Heat-bath dynamics of sequences of 3 letters with forbidden neighbours

Each site of an infinite chain holds one of a, b, c. There may be no string bb or ca. A configuration's weight has a factor 3 for each c. At rate 1 each site is redrawn given all the others. Bound the generator's gap Δ in equilibrium.

All bounds are rounded outwards (lower ones down, upper ones up). The percentage width comes from the printed bounds, as does the percentage after “at least”, which is rounded down.

Minus the generator is H = Σhᵢ, with projectors hᵢ = 1 − (conditional average over site i). In each context, with a dot for that site, the odds of a:b:c are
1:1:0 in a·a
1:0:3 in a·b b·b b·c
1:1:3 in a·c
0:1:3 in c·c
Elsewhere its value is forced.
The moves connect all fillings of 4 or more sites, so only constants are invariant.

Path coupling gives Δ ≥ κ if a one-site difference between two copies always heals faster, by κ, than it spreads. The same update rule extends to forbidden configurations, so the copies may pass through those. The difference heals at rate 1, and spreads at the total variation by which it shifts a neighbour's law. When the site beyond is a, b, c, that is:
difference | left | right | worst total
a/b | 3/4, 3/4, 1 | 1/2, 0, 1/5 | 3/2
a/c | 3/5, 3/4, 3/4 | 1/2, 1/4, 1/5 | 5/4
b/c | 1/5, 0, 1/4 | 1, 1/4, 1/4 | 5/4
So κ = 1 − 3/2 = −1/2, which fails.

On 2 free sites (in parentheses) between fixed ones, the slowest blocks of H are
a(aa,ab,ba,cb)a: [[4,−2,−2,0], [−2,5,0,−3], [−2,0,2,0], [0,−1,0,1]]/4, characteristic polynomial x(x − 1)(8x² − 16x + 3), eigenvalues 0, (4 − √10)/4, 1, (4 + √10)/4
a(aa,ab,ac,ba,bc,cb,cc)c: [[26,−4,−12,−10,0,0,0], [−4,31,−12,0,0,−15,0], [−4,−4,24,0,−4,0,−12], [−10,0,0,25,−15,0,0], [0,0,−4,−5,21,0,−12], [0,−5,0,0,0,20,−15], [0,0,−4,0,−4,−5,13]]/20, characteristic polynomial x(x − 2)²(3200x⁴ − 12800x³ + 18616x² − 11632x + 2625), eigenvalues 0, 0.593, 0.870, 1.13, 1.41, …
b(aa,ab,cb)a: [[2,−2,0], [−2,5,−3], [0,−1,1]]/4, characteristic polynomial x(8x² − 16x + 5), eigenvalues 0, (4 − √6)/4, (4 + √6)/4
b(aa,ac,cc)b (and 1 more with this spectrum): [[3,−3,0], [−1,4,−3], [0,−1,1]]/4, characteristic polynomial x(16x² − 32x + 13), eigenvalues 0, (4 − √3)/4, (4 + √3)/4
c(ba,bc,cb,cc)c: [[3,−3,0,0], [−1,4,0,−3], [0,0,3,−3], [0,−1,−1,2]]/4, eigenvalues 0, 1/2, 1, 3/2

A short certificate, checked exactly, is M = 0.57{h₁,h₂} + 0.4{h₂,h₃} + 0.03{h₃,h₄} + 0.95{h₁,h₃} + 0.05{h₂,h₄} + {h₁,h₄} + ΣᵢΣ_P aᵢ(P) Pᵢ ≥ 0, where h = ΣP, with one projector P for each context:
context | a₁, a₂, a₃, a₄ | 1 − Σa
a·a | −0.16, 0.6, 0.35, 0.06 | 0.15
a·b | 0.11, 0.55, 0.16, 0.03 | 0.15
a·c | 0.41, 0.25, 0.17, 0.02 | 0.15
b·b | 0.29, 0.36, 0.19, 0.01 | 0.15
b·c | 0.21, 0.46, 0.17, 0.01 | 0.15
c·c | 0.34, 0.42, 0.08, 0.01 | 0.15
The anticommutators have total weight 1 at each distance up to 3, as in H², and farther terms commute and have products ≥ 0. So the translates of M add up to at most H² − 0.15H, and Δ ≥ 0.15.

The transfer matrix on a, b, c is [[1,1,3], [1,0,3], [0,1,3]]. From x³ − 4x² − x + 3 = 0 its top eigenvalue is 4.064, with left vector (1, 3.064, 11.46) and right (1, 0.8025, 0.7540). Unrounded, these give P(aa) = 0.02034, P(ab) = 0.01632, P(ac) = 0.04601, P(ba) = 0.06233, P(bc) = 0.14099, P(cb) = 0.18699, P(cc) = 0.52702.

Upper bounds. A test function Σₓe^(ikx)uₓ gives Δ ≤ f/S, its Dirichlet form over its variance, per site. Below, [w] is 1 where the string w occurs and 0 elsewhere. For u = [a] − [b] at k = π, f sums probability × rate × |change|² over one direction of each move that contributes: a(b→a)a 0.00500 × 1/2 × 4; a(b→a)c 0.0113 × 1/5 × 4; a(c→a)b 0.0120 × 1/4 × 1; a(c→a)c 0.0340 × 1/5 × 1; a(c→b)c 0.0340 × 1/5 × 1; b(c→a) 0.141 × 1/4 × 1; c(c→b)c 0.389 × 1/4 × 1. S is the Fourier sum of the covariances at all distances, and both come from unrounded values. The best few distinct bounds from each length of string, with k the best multiple of π/2 or π/3 for each u:
u | mean | covariance at distance 0, 1, … | k | S | f | Δ ≤
[a] | 0.0827 | 0.0758, 0.0135, 0.00317 | 0 | 0.1106 | 0.04982 | 0.451
[b] | 0.203 | 0.162, −0.0413, 0.00789 | π | 0.2654 | 0.1088 | 0.410
[a] − [b] | −0.121 | 0.271, −0.0729, 0.0133 | π | 0.452 | 0.168 | 0.372
[a] − [c] | −0.631 | 0.398, 0.103, 0.0162 | 0 | 0.646 | 0.289 | 0.448
[ba] | 0.0623 | 0.0584, −0.00389, −0.000112 | π | 0.0663 | 0.0377 | 0.569
[cb] | 0.187 | 0.152, −0.0350, −0.00101 | π | 0.2231 | 0.1095 | 0.491
[cba] | 0.0573 | 0.0540, −0.00329, −0.00329 | π | 0.0553 | 0.0310 | 0.561
[ccb] | 0.138 | 0.119, −0.0190, −0.0190 | π | 0.1183 | 0.07002 | 0.592
Optimizing u on 2, 3, 4, 5, 6 sites (4, 9, 20, 45, 101 parameters, 0.1 s) gives Δ ≤ 0.283, 0.2502, 0.24603, 0.24549, 0.24542 at k = π.

Lower bounds. Let εₘ be the least nonzero level of m consecutive terms with the worst fixed boundary. Terms more than 1 apart commute, so their products are ≥ 0, and ‖h‖ ≤ 1. Squaring the block and adding its translates, as Knabe did, then gives Δ ≥ (mεₘ − 1)/(m − 1), which no length below makes positive. More flexibly, a semidefinite program makes Σᵢⱼhᵢhⱼ/(m − |i − j|) − γΣhᵢ/m + Y⊗1 − 1⊗Y ≥ 0 on the block, where Y acts on the excited states of m − 1 terms, within each class of strings that they connect. Over all translates Y cancels and only distant products are missing, so H² ≥ γH and Δ ≥ γ.
m | largest matrix | εₘ ≥ | that boundary | unknowns in Y | γ | seconds
2 | 7 | 0.2094 | a…a | 8 | fails (≈ −0.32) | 0.02
3 | 16 | 0.0505 | b…a | 62 | 0.0940 | 0.08
4 | 36 | 0.0130 | c…a | 366 | 0.234 | 0.2
5 | 81 | 0.0145 | c…a | 1983 | 0.24510 | 4
6 | 182 | 0.0151 | c…a | – | not run | 0.08
7 | 409 | 0.0152 | c…a | – | not run | 0.5

What mattered at m = 5. Each version of that inequality is limited by a worst block state (uncertified), whose products at distance 0, 1, … add up to about the best γ, in units of its energy. With Y = 0 it has <1, 6, 27, 45, 22% of its energy on successive terms, whereas Y forces equal shares.
version | % of its energy in the leading contexts | products by distance | γ
Y = 0 | a·a: 56, a·b: 23, b·b: 12, b·c: 6, the rest: 3 | 1.000, −1.250, 0.023, 0.005, 0.0004 | none
no products beyond distance 1 | c·c: 47, b·c: 27, a·c: 11, a·b: 6, the rest: 9 | 1.000, −0.782 | 0.217
full | c·c: 45, b·c: 27, a·c: 12, b·b: 7, the rest: 9 | 1.000, −0.773, 0.014, 0.004, 0.001 | 0.24510

So 0.24510 ≤ Δ ≤ 0.24542, a width of 0.13% of the upper bound. The level ε₇ ≤ 0.0153, with ≈0, ≈0, <1, 6, 26, 45, 23% of its energy on successive terms, lies at least 93% below Δ: the ends put it inside the bulk gap.